Raising a lower bound with cutting planes, one fixed square at a time: 4 electrons in 5 orbitals of the molecule CB(N)O

The molecule CH₆BNO (SMILES CB(N)O). Bond lengths in Å: C–B 1.59; B–N 1.41. We keep 4 electrons in 5 atom-centred combinations of RHF/6-31G* orbitals, and freeze the other 28. They are 1 = sp(B→N), 2 = sp(N→B), 3 = sp(C→B), 4 = sp(B→C), 5 = p(B).

Let a_p and b_p remove an up and a down electron from orbital p, and E_pq = a_p†a_q + b_p†b_q. Then H = Σ h_pq E_pq + ½ Σ (pq|rs) (E_pq E_rs − δ_qr E_ps) is defined by these rounded integrals, with h_pq = h_qp and (pq|rs) = (qp|rs) = (rs|pq). Any others are set to zero. That can drop small repulsion integrals, apart from their mean field, which we add to h. With that and the rounding, this H is only a model of the active space. Energies are in millihartree.
h11 = −1483, h22 = −1892, h33 = −1478, h44 = −1522, h55 = −1297, h12 = −575, h13 = −8, h14 = −121, h23 = −54, h24 = −2, h34 = −455
(11|11) = 639, (11|22) = 523, (11|33) = 334, (11|44) = 526, (11|55) = 480, (22|22) = 971, (22|33) = 254, (22|44) = 370, (22|55) = 412, (33|33) = 784, (33|44) = 473, (33|55) = 328, (44|44) = 675, (44|55) = 480, (55|55) = 465
(12|12) = 18, (13|13) = 5, (14|14) = 49, (15|15) = 45, (24|24) = 6, (25|25) = 10, (34|34) = 15, (35|35) = 2, (45|45) = 54
(11|12) = 36, (11|13) = 16, (11|14) = 11, (11|23) = 2, (11|24) = −5, (22|12) = 11, (22|13) = 14, (22|14) = 19, (22|23) = 4, (22|24) = −41, (22|34) = −4, (33|12) = −4, (33|13) = −34, (33|14) = 11, (33|24) = 11, (33|34) = 9, (44|12) = 2, (44|13) = −5, (44|14) = 9, (44|23) = 2, (44|24) = 16, (44|34) = 31, (55|12) = 5, (55|13) = 6, (55|14) = 3, (55|24) = 2, (55|34) = 6
(12|13) = 2, (12|14) = 5, (12|24) = −2, (13|14) = −4, (13|24) = −2, (13|34) = −2, (14|24) = −6, (14|34) = 3, (15|25) = −5, (15|45) = 26, (24|34) = 2

E₀ is the lowest energy of this finite-basis H for 4 electrons with total spin 0. ⟨H⟩ is linear in the moments γ_pq = ⟨E_pq⟩ and Γ(pq|rs) = ⟨E_pq E_rs⟩ − δ_qr γ_ps, the spin-free one- and two-electron reduced density matrices (RDMs). As H is real, we can take the state to be real, with γ_pq = γ_qp and Γ(pq|rs) = Γ(rs|pq) = Γ(qp|sr). Minimizing ⟨H⟩ over all values of the moments that meet a chosen set of necessary conditions is a semidefinite program, and gives a lower bound (the variational 2-RDM method, or bootstrap).

Our operators are the excitations E_pq, the triplet excitations M_pq = √6 b_p†a_q, the singlet pairs S_pq = b_q a_p + b_p a_q, the triplet pairs T_pq = √6 a_q a_p, the hole pairs S† and T†, and c_p = √2 a_p and c†. The square roots only clear fractions. Averaging a state over all directions of its spin leaves γ and Γ unchanged, so we always do so, for trial states too. Then γ and Γ determine the averages of our operators' products. Normal ordering gives
⟨E_pq†E_rs⟩ = δ_pr γ_qs + Γ(qp|rs)
⟨M_pq†M_rs⟩ = 3δ_pr γ_qs − Γ(qp|rs) − 2Γ(qs|rp)
⟨S_pq†S_rs⟩ = Γ(pr|qs) + Γ(ps|qr)
⟨T_pq†T_rs⟩ = Γ(pr|qs) − Γ(ps|qr)

The N-representability conditions that we impose are:
- Sum rules, two for the number of electrons and one for the total spin: Σ γ_pp = 4, Σ_r Γ(pq|rr) = 3γ_pq and Σ_r Γ(pr|rq) = 0.
- Box bounds: 0 ≤ γ_pp ≤ 2, 0 ≤ Γ(pp|qq) ≤ 4, and any other γ is within ±1 and Γ within ±2.
- ⟨A†A⟩ ≥ 0 for each single operator A above.
- The square O†O has ⟨O†O⟩ ≥ 0 for every real combination O of the operators in a chosen basis, so that their moment matrix ⟨A†B⟩ is positive semidefinite. It has a block for each type of operator, and the constant 1 counts as type E. Complete blocks give the P (S, T), Q (S†, T†) and G (E, M) conditions.

This H is small enough to diagonalize, so we do that first. To make a trial state, we take the main kets of the exact lowest state, and optimize and round their amplitudes. This trial state, which we don't normalize, gives an upper bound. In its kets, pq creates the singlet pair a_p†b_q† + a_q†b_p†, and pp creates a_p†b_p†.
ψ = 200|22 33⟩ + 192|22 34⟩ + 158|12 33⟩ + 148|12 34⟩ + 137|22 44⟩ + 102|12 44⟩ + 96|11 33⟩ + 87|11 34⟩ + 58|11 44⟩ − 5|22 55⟩ − 4|12 55⟩ − 3|11 22⟩ − 3|11 23⟩ − 3|23 44⟩ + 3|23 55⟩ − 2|11 55⟩ − 2|14 22⟩ + 2|14 23⟩ − 2|14 33⟩ − 2|33 44⟩ − 2|33 55⟩ − 2|34 55⟩ + |13 55⟩ + |24 55⟩
Its energy is U ≈ −5719.713, and its correlation energy, counted from the determinant of its most occupied natural orbitals, is 18.2. The orbitals hold 0.67, 1.33, 1.18, 0.82 and 0.00 electrons. By the gap we mean U minus the lower bound, and by a gain or loss a rise or fall of the lower bound. We also solve with complete blocks beforehand, and use that bound and E₀ to judge our progress and decide when to stop.

We start with these operators in the basis:
Complete blocks: S†, T†
The bound is then −6159.

Instead of enlarging the basis, we now add cutting planes: single conditions ⟨O†O⟩ ≥ 0, in which O has up to 4 terms with fixed coefficients. The most violated cut on a few operators is the lowest eigenvector of their moment matrix at the minimizer. We also try 1 − θ times that matrix plus θ times the trial state's, which favours an O that nearly annihilates ψ. The eigenvectors are scaled and rounded to integers.

If the square averages to −v at the minimizer and to s in ψ, then moving the minimizer a fraction v/(v + s) of the way to ψ satisfies the cut. So its gain has the ceiling gap × v/(v + s). At each step we search all the operators, in the basis or not, for small sets that give a violated cut, and shortlist up to ten by cheap estimates that use ψ. We make their cuts for θ = 0, 0.5, 0.8 and 0.95, and discard any that the minimizer satisfies. We try the rest by solving again, and keep the best. Those that we show or work through are picked afterwards: the winner, and a random sample that favours cuts from the same set. Choices are made before rounding, and ties or very near ties are broken arbitrarily. Gains, losses and computed bounds follow from the rounded gaps, so a very small gain or loss shows as zero. Moments, matrix entries, weights and other diagnostics are each rounded from unrounded values, so they can disagree in the last digits, or show as zero when small. Numbers are computed in floating point unless they are called proved. Proved bounds are rounded outwards, and the windows between them come from the printed numbers. By the minimizer we mean the optimal moments, taken near their analytic centre if they aren't unique.

The dual solution is a certificate: it writes ⟨H⟩ as the bound plus nonnegative terms, such as weighted squares. A term's slack is its value in ψ, so the slacks add up to the gap and show where the bound, or ψ, falls short. In a tight certificate, an operator's square can therefore have a large weight only if the operator nearly annihilates ψ. A certificate's split into squares isn't unique, so squares that we quote in different places can come from different splits.

Step 1. The gap is 439. We try 18 cuts, and show 4.
Slack in each block or other part of the certificate, leaving out any that rounds to zero: box bounds 8, single operators 109, S† 274, T† 48.
Terms with most slack, taking at most one from each block: the square of S33† + 0.89 S55† + 0.81 S22† + 0.7 S44† + … with weight 16 has 138; the square of M23 with weight 36 has 44.
The minimizer has Γ(12|43) = 1.49 (0.90 in ψ; coefficient 0 in ⟨H⟩) and Γ(11|33) = 1.28 (0.80 in ψ). For A = M13 and B = M24,
⟨A†A⟩ = 3γ33 − 2Γ(11|33) − Γ(13|31) = 0.42
⟨A†B⟩ = −2Γ(12|43) − Γ(13|42) = −2.86, ⟨B†B⟩ = 3γ44 − 2Γ(22|44) − Γ(24|42) = 0
In ψ, these entries are 2.33; −1.341, 0.806.
θ | O | ⟨O†O⟩ | in ψ | ceiling | gain
0 | A + B | −5.3 | 0.45 | 405 | 138
0.8 | 3B + 2A | −33 | 0.5 | 432 | 147
0.95 | 5 E21 + 5 E33 − 5 E34 − 4 E22 | −179 | 0.6 | 438 | 219
0 | M15 − M25 + M53 − M54 | −26 | 0.2 | 436 | 62
We keep the square of 5 E21 + 5 E33 − 5 E34 − 4 E22. The operator E22 − 1.4 E21 takes an electron from the antibonding combination of sp(N→B) and sp(B→N), φ2 − 1.4φ1 (where φ_p is orbital p), which holds only 0.007 electrons. So its square averages to only 0.026 in ψ, against 2.2 for E22 alone.

Step 2. The gap is 219.5. We try 11 cuts, and show 6.
Slack by part: single operators 5, cuts 1, S† 195, T† 19.
The minimizer has Γ(15|15) = −0.61 (0.00 in ψ; coefficient 45 in ⟨H⟩, counting every term with this moment) and Γ(14|14) = −0.51 (0.00 in ψ; coefficient 49 in ⟨H⟩). For A = S11, B = S34, C = S44 and D = S55,
⟨A†A⟩ = 2Γ(11|11) = 0.40
⟨A†B⟩ = 2Γ(13|14) = 0.97, ⟨B†B⟩ = Γ(33|44) + Γ(34|43) = 1.02
⟨A†C⟩ = 2Γ(14|14) = −1.02, ⟨B†C⟩ = 2Γ(34|44) = 0.54, ⟨C†C⟩ = 2Γ(44|44) = 0.21
⟨A†D⟩ = 2Γ(15|15) = −1.22, ⟨B†D⟩ = 2Γ(35|45) = 0.65, ⟨C†D⟩ = 2Γ(45|45) = −0.94, ⟨D†D⟩ = 2Γ(55|55) = 0.38
In ψ, these entries are 0.35; −0.01, 1.10; −0.01, 0.77, 0.54; −0.01, −0.03, −0.02, 0.00.
θ | O | ⟨O†O⟩ | in ψ | ceiling | gain
0 | A − B + C + D | −8.7 | 0.45 | 209 | 53.2
0.8 | 2A + 2C + 2D − B | −29 | 1.4 | 209 | 64.2
0.95 | 3C + 3D − 2B + A | −39 | 0.3 | 218 | 10.6
0.5 | M35 − M45 + M51 − M52 | −13 | 0.4 | 213 | 28.1
0.5 | S14 + S55 | −2.6 | 0.25 | 200 | 28.4
0.5 | S25 − S45 | −1.9 | <0.01 | 220 | 19.4
We keep the square of 2 S11 + 2 S44 + 2 S55 − S34. The operator S34 − 1.2 S44 takes an electron from the antibonding combination of sp(C→B) and sp(B→C), φ3 − 1.2φ4, which holds only 0.010 electrons. So its square averages to only 0.029 in ψ, against 1.1 for S34 alone.

Step 3. The gap is 155.3. We try 16 cuts, and show 5.
Slack by part: single operators 3, cuts 6, S† 124, T† 22.
Terms with most slack: the square of S14† + 0.63 S55† − 0.27 S33† + 0.25 S22† + … with weight 22 has 57.
The minimizer has Γ(11|14) = 0.75 (0.00 in ψ; coefficient 22 in ⟨H⟩) and Γ(14|14) = −0.67 (0.00 in ψ; coefficient 49 in ⟨H⟩). For A = S11, B = S14 and C = S44,
⟨A†A⟩ = 2Γ(11|11) = 0.24
⟨A†B⟩ = 2Γ(11|14) = 1.50, ⟨B†B⟩ = Γ(11|44) + Γ(14|41) = 0
⟨A†C⟩ = 2Γ(14|14) = −1.33, ⟨B†C⟩ = 2Γ(14|44) = 1.16, ⟨C†C⟩ = 2Γ(44|44) = 0.34
In ψ, these entries are 0.35; 0.00, 0.265; −0.01, 0.00, 0.54.
θ | O | ⟨O†O⟩ | in ψ | ceiling | gain
0 | A − B + C | −7.4 | 1.1 | 135 | 22.0
0.95 | 2B − A − C | −13 | 1.9 | 135 | 27.1
0.95 | 5 M35 − 4 M54 + 3 M53 + M51 | −213 | 2.9 | 153 | 27.1
0 | S14 − S44 + S55 | −7.1 | 0.83 | 139 | 41.2
0.95 | 3 S55 + S14 | −3.4 | 0.23 | 145 | 1.4
We keep the square of S14 − S44 + S55. Since S55 takes an electron from the nearly empty p(B), it nearly annihilates ψ, and its square averages to only 0.0012 there.

Step 4. The gap is 114.1. We try 12 cuts, and show 7.
Slack by part: single operators 10, cuts 13, S† 75, T† 16.
Terms with most slack: the square of S33† − 0.89 S11† − 0.76 S12† − 0.73 S13† + … with weight 15 has 28; the square of S14 with weight 37 has 10; the square of T25† + 0.83 T15† − 0.69 T45† − 0.67 T35† with weight 41 has 8.
The minimizer has Γ(15|45) = −0.68 (0.00 in ψ; coefficient 52 in ⟨H⟩) and Γ(25|45) = 0.52 (−0.01 in ψ; coefficient 0 in ⟨H⟩). For A = S14, B = S24 and C = S55,
⟨A†A⟩ = Γ(11|44) + Γ(14|41) = 0
⟨A†B⟩ = Γ(12|44) + Γ(14|42) = 0.54, ⟨B†B⟩ = Γ(22|44) + Γ(24|42) = 0.37
⟨A†C⟩ = 2Γ(15|45) = −1.37, ⟨B†C⟩ = 2Γ(25|45) = 1.04, ⟨C†C⟩ = 2Γ(55|55) = 0.19
In ψ, these entries are 0.27; 0.38, 0.56; −0.01, −0.01, 0.00.
θ | O | ⟨O†O⟩ | in ψ | ceiling | gain
0 | A − B + C | −5.3 | 0.07 | 113 | 14.3
0.8 | 2A + 2C − B | −16 | 0.1 | 113 | 15.2
0.95 | 3A + 3C − 2B | −40 | <0.1 | 114 | 14.9
0 | M13 − M14 − M41 + M55 | −20 | 1.3 | 107 | 8.9
0 | S13 − S14 − S55 | −5.7 | 0.03 | 114 | 12.8
0.95 | 3 S55 + S14 | −6.5 | 0.23 | 110 | 6.6
0.8 | S15 − S35 | −2.2 | <0.01 | 114 | 8.7
We keep the square of 2 S14 + 2 S55 − S24. The operator S24 − 1.4 S14 takes an electron from the antibonding combination of sp(N→B) and sp(B→N), φ2 − 1.4φ1, which holds only 0.007 electrons. So its square averages to only 0.0088 in ψ, against 0.56 for S24 alone.

Step 5. The gap is 98.9. We try 7 cuts, and show 4.
The minimizer has Γ(23|55) = −0.58 (0.00 in ψ; coefficient 0 in ⟨H⟩) and Γ(25|53) = −0.35 (0.00 in ψ; coefficient 0 in ⟨H⟩). For A = S25 and B = S35,
⟨A†A⟩ = Γ(22|55) + Γ(25|52) = 0.07
⟨A†B⟩ = Γ(23|55) + Γ(25|53) = −0.93, ⟨B†B⟩ = Γ(33|55) + Γ(35|53) = 0.33
In ψ, these entries are 0.00; 0.00, 0.00.
θ | O | ⟨O†O⟩ | in ψ | ceiling | gain
0 | A + B | −1.5 | <0.01 | 99 | 5.7
0 | M25 − M35 | −2.6 | <0.01 | 99 | 7.5
0 | S15 + S45 | −2.0 | <0.01 | 99 | 6.6
0.5 | S25 − S45 | −1.7 | <0.01 | 99 | 7.2
We keep the square of M25 − M35. Since M35 takes an electron from the nearly empty p(B), it nearly annihilates ψ, and its square averages to only 0.0015 there.

Step 6. The gap is 91.4. We try 13 cuts, and show 5.
The minimizer has Γ(11|12) = 0.12 (0.29 in ψ; coefficient 72 in ⟨H⟩) and γ22 = 1.17 (1.33 in ψ). For A = M11 and B = M12,
⟨A†A⟩ = 3γ11 − 3Γ(11|11) = 1.30
⟨A†B⟩ = 3γ12 − 3Γ(11|12) = 2.46, ⟨B†B⟩ = 3γ22 − 2Γ(11|22) − Γ(12|21) = 1.55
In ψ, these entries are 1.49; 1.93, 2.50.
θ | O | ⟨O†O⟩ | in ψ | ceiling | gain
0 | A − B | −2.1 | 0.13 | 86 | 9.4
0.8 | 4A − 3B | −24 | <0.1 | 91 | 8.8
0.95 | 4 E41 − 3 E42 | −7.9 | 0.13 | 90 | 9.1
0.5 | 2 M21 + M12 | −2.2 | 0.02 | 91 | 4.8
0.5 | 2 S14 − S23 | −1.0 | 0.06 | 86 | 6.8
We keep the square of M11 − M12. The operator M12 − 1.4 M11 takes an electron from the antibonding combination of sp(N→B) and sp(B→N), φ2 − 1.4φ1, which holds only 0.007 electrons. So its square averages to only 0.017 in ψ, against 2.5 for M12 alone.

Step 7. The gap is 82.0. We try 21 cuts, and show 6.
The minimizer has Γ(11|14) = 0.43 (0.00 in ψ; coefficient 22 in ⟨H⟩) and γ14 = 0.28 (0.00 in ψ; coefficient −242 in ⟨H⟩). For A = E11, B = E14 and C = E33,
⟨A†A⟩ = γ11 + Γ(11|11) = 0.60
⟨A†B⟩ = γ14 + Γ(11|14) = 0.70, ⟨B†B⟩ = γ44 + Γ(14|41) = 0.57
⟨A†C⟩ = Γ(11|33) = 0.958, ⟨B†C⟩ = Γ(14|33) = −0.33, ⟨C†C⟩ = γ33 + Γ(33|33) = 1.07
In ψ, these entries are 0.84; 0.00, 0.55; 0.80, 0.00, 1.80.
θ | O | ⟨O†O⟩ | in ψ | ceiling | gain
0 | 3A − 2B − 2C | −11 | 7.4 | 49 | 6.2
0.8 | 2A − B − C | −3.3 | 2.5 | 47 | 4.7
0.95 | 2A − C | −0.36 | 2.0 | 12.5 | 1.0
0.95 | 10 E33 − 10 E34 − 2 E11 + E14 | −89 | 3.6 | 79 | 13.9
0 | E41 − E42 | −0.57 | 0.075 | 72 | 4.2
0.95 | 3 M31 − 2 M32 | −5.9 | 0.12 | 80 | 4.1
We keep the square of 10 E33 − 10 E34 − 2 E11 + E14. The operator E34 − 0.8 E33 takes an electron from the antibonding combination of sp(B→C) and sp(C→B), φ4 − 0.8φ3, which holds only 0.011 electrons. So its square averages to only 0.031 in ψ, against 1.4 for E34 alone.

Step 8. The gap is 68.1. We try 15 cuts, and show 8.
Terms with most slack: the square of S22† + 0.64 S12† − 0.63 S24† − 0.61 S33† + … with weight 29 has 19; the square of S14 − S44 + S55 with weight 6.8 has 6; the square of S11 + S44 + S55 − 0.5 S34 with weight 13 has 5.
The minimizer has Γ(13|14) = −0.61 (0.00 in ψ; coefficient −8 in ⟨H⟩) and Γ(14|23) = 0.56 (0.00 in ψ; coefficient 0 in ⟨H⟩). For A = M13, B = M41 and C = M42,
⟨A†A⟩ = 3γ33 − 2Γ(11|33) − Γ(13|31) = 2.06
⟨A†B⟩ = −3Γ(13|14) = 1.84, ⟨B†B⟩ = 3γ11 − 2Γ(11|44) − Γ(14|41) = 1.33
⟨A†C⟩ = −Γ(13|24) − 2Γ(14|23) = −1.62, ⟨B†C⟩ = 3γ12 − 2Γ(12|44) − Γ(14|42) = 2.07, ⟨C†C⟩ = 3γ22 − 2Γ(22|44) − Γ(24|42) = 1.65
In ψ, these entries are 2.33; 0.01, 1.204; −0.014, 1.661, 2.328.
θ | O | ⟨O†O⟩ | in ψ | ceiling | gain
0 | A − B + C | −6.0 | 2.5 | 48 | 4.4
0.5 | 2B − 2C − A | −16 | 3.1 | 57 | 6.6
0.8 | 4B − 3C − A | −36 | 2.5 | 64 | 7.8
0.95 | 10B − 7C − A | −133 | 3.9 | 66 | 7.7
0.8 | 3 M24 − 3 M41 + 2 M13 + 2 M42 | −75 | 0.6 | 68 | 6.1
0.95 | 4 M41 − 3 M42 | −13 | 0.3 | 67 | 4.1
0.8 | 3 S11 − 3 S44 − 2 S12 + 2 S34 | −59 | 0.1 | 68 | 5.6
0.95 | 3 S44 − 2 S34 − S11 | −15 | 0.4 | 66 | 7.3
We keep the square of 4 M41 − 3 M42 − M13. To see why M41 and M42 go together, note that M41|12 33⟩ = M42|22 33⟩. These kets have amplitudes 158 and 200 in ψ, so they cancel in M41 − 0.79 M42. Its square averages to 0.032 in ψ, against 1.2 for M41 alone.

Step 9. The gap is 60.3. We try 16 cuts, and show 4.
The minimizer has Γ(15|54) = −1.03 (0.00 in ψ; coefficient 52 in ⟨H⟩) and Γ(14|55) = 0.61 (0.00 in ψ; coefficient 6 in ⟨H⟩). For A = T15 and B = T45,
⟨A†A⟩ = Γ(11|55) − Γ(15|51) = 0.09
⟨A†B⟩ = Γ(14|55) − Γ(15|54) = 1.64, ⟨B†B⟩ = Γ(44|55) − Γ(45|54) = 0
In ψ, these entries are 0.00; 0.00, 0.00.
θ | O | ⟨O†O⟩ | in ψ | ceiling | gain
0 | A − B | −3.2 | <0.01 | 60 | 1.8
0 | 4 E21 − 3 E22 | −3.8 | 0.22 | 57 | 3.0
0.95 | 6 M11 − 5 M12 + 5 M14 − 4 M13 | −214 | 1.3 | 60 | 1.8
0 | 2 T15 − 2 T45 + T35 | −17 | <0.1 | 60 | 1.6
We keep the square of 4 E21 − 3 E22. Note that E21|12 34⟩ = E22|22 34⟩ and E21|14 23⟩ = −0.5 E22|22 34⟩. In ψ, |12 34⟩, |14 23⟩ and |22 34⟩ have amplitudes 148, 2 and 192, so they cancel in E21 − 0.77 E22. Its square averages to 0.016 in ψ, against 1.2 for E21 alone.

Step 10. The gap is 57.3. We try 14 cuts, and show 6.
The minimizer has Γ(25|53) = −0.55 (0.00 in ψ; coefficient 0 in ⟨H⟩). For A = S25 and B = S35,
⟨A†A⟩ = Γ(22|55) + Γ(25|52) = 0
⟨A†B⟩ = Γ(23|55) + Γ(25|53) = −0.394, ⟨B†B⟩ = Γ(33|55) + Γ(35|53) = 0
In ψ, these entries are 0.00; 0.00, 0.00.
θ | O | ⟨O†O⟩ | in ψ | ceiling | gain
0 | A + B | −0.79 | <0.001 | 57 | 4.4
0.95 | 6 M55 − 4 M14 + 3 M13 − M41 | −186 | 2.1 | 57 | 4.8
0.8 | 4 M15 − 3 M51 + 2 M52 | −104 | 0.4 | 57 | 4.8
0 | S15 − S35 + S45 | −3.0 | <0.01 | 57 | 5.6
0.8 | S15 + S45 | −1.6 | <0.01 | 57 | 5.1
0 | S25 − S45 | −1.1 | <0.01 | 57 | 5.4
We keep the square of S15 − S35 + S45.

Step 11. The gap is 51.7. We try 14 cuts, and show 6.
The minimizer has Γ(11|11) = 0.07 (0.17 in ψ). For A = S11 and B = S12,
⟨A†A⟩ = 2Γ(11|11) = 0.139
⟨A†B⟩ = 2Γ(11|12) = 0.623, ⟨B†B⟩ = Γ(11|22) + Γ(12|21) = 1.196
In ψ, these entries are 0.3495; 0.5879, 0.9902.
θ | O | ⟨O†O⟩ | in ψ | ceiling | gain
0 | 2A − B | −0.74 | 0.037 | 49 | 2.0
0.8 | 5A − 3B | −4.5 | 0.01 | 52 | 2.1
0 | 3 E21 − 3 E41 − 2 E22 + 2 E42 | −11 | 0.3 | 50 | 2.1
0.8 | 7 M21 + 4 M11 | −7.4 | 0.07 | 51 | 3.5
0.5 | 2 M21 − M22 | −0.89 | 0.055 | 49 | 1.8
0.5 | 3 T25 − 2 T15 | −1.3 | <0.01 | 52 | 2.4
We keep the square of 7 M21 + 4 M11. Note that M21|11 34⟩ = −M11|12 34⟩. These kets have amplitudes 87 and 148 in ψ, so they cancel in M21 + 0.59 M11. Its square averages to 0.0007 in ψ, against 0.52 for M21 alone.

Steps 12 to 17, showing only what we keep:
step | gap | θ | O | ⟨O†O⟩ | in ψ | ceiling | gain
12 | 48.2 | 0.95 | 9 M24 − 7 M23 − M21 | −37 | 2.1 | 46 | 3.3
13 | 44.9 | 0.5 | 3 M25 + 3 M51 − 2 M52 | −56 | 0.4 | 45 | 6.5
14 | 38.4 | 0.8 | 3 S14 − 3 S44 − 2 S24 + 2 S33 | −13 | <0.1 | 38 | 1.8
15 | 36.6 | 0 | 2 S11 + 2 S44 − S12 − S34 | −10 | 0.2 | 36 | 2.8
16 | 33.8 | 0 | T15 + T35 | −1.1 | <0.01 | 34 | 2.5
17 | 31.3 | 0.5 | 5 M34 + 3 M44 | −3.6 | 0.43 | 28.0 | 4.1

With 17 cuts, the bound is −5746.87 and the gap is 27.16. We stop here to keep the program small. These are the cuts' weights in the final certificate, and what each is now worth:
step | gain when added | weight now | loss if removed now
1 | 219 | 0 | 0.00
2 | 64.2 | 2.3 | 62.9
3 | 41.2 | 0 | 0.00
4 | 15.2 | 2.3 | 23.0
5 | 7.5 | 1.1 | 0.08
6 | 9.4 | 16 | 18.8
7 | 13.9 | 1.1 | 41.6
8 | 7.8 | 0.11 | 0.13
9 | 3.0 | 8.4 | 17.3
10 | 5.6 | 3.2 | 2.9
11 | 3.5 | 1.4 | 4.1
12 | 3.3 | 0.088 | 0.62
13 | 6.5 | 0.37 | 13.2
14 | 1.8 | 1.2 | 10.3
15 | 2.8 | 0.53 | 3.7
16 | 2.5 | 5.6 | 5.3
17 | 4.1 | 1.8 | 4.1
Putting the cuts' terms into the basis instead (33 more operators), so that the solver can choose the coefficients, leaves a gap of 5.74.

For comparison, we can always take the most violated cut that we find, with θ = 0. To offset the factors √6, we divide the violations in blocks M, T and T† by 3 before comparing them. That gives these cuts and gaps: 2 S11 − 2 S12 + S22 + S55 → 377; 2 S33 − 2 S34 + S13 + S44 → 310; S11 − S12 − S34 + S44 → 265.2; E51 − E52 − E53 + E54 → 235.0; S34 − S44 − S55 → 212.2; 2 S33 − 2 S34 − S13 → 175.1; 2 S14 + 2 S55 − S13 − S24 → 145.2; 2 S14 − 2 S44 − S24 → 128.5; S12 − S22 → 102.9; S11 + S13 − S14 → 85.8. After as many cuts, the search above had 51.7.

Completing every block, which gives all of P, Q and G, would leave a gap of 0.581. Adding the T1 and T2 conditions as well, ⟨O†O + OO†⟩ ≥ 0 for every cubic O, would leave 0.070.

The sum-of-squares certificate for the conditions that we chose, rounded to rational numbers and verified in exact arithmetic, proves E₀ ≥ −5746.88.

With the trial state, we have proved −5746.88 ≤ E₀ ≤ −5719.71, a window of 27.17, or 1.5 times ψ's correlation energy. Our earlier diagonalization gave E₀ ≈ −5719.78, so the lower bound is off by 27.10 and the upper by 0.07.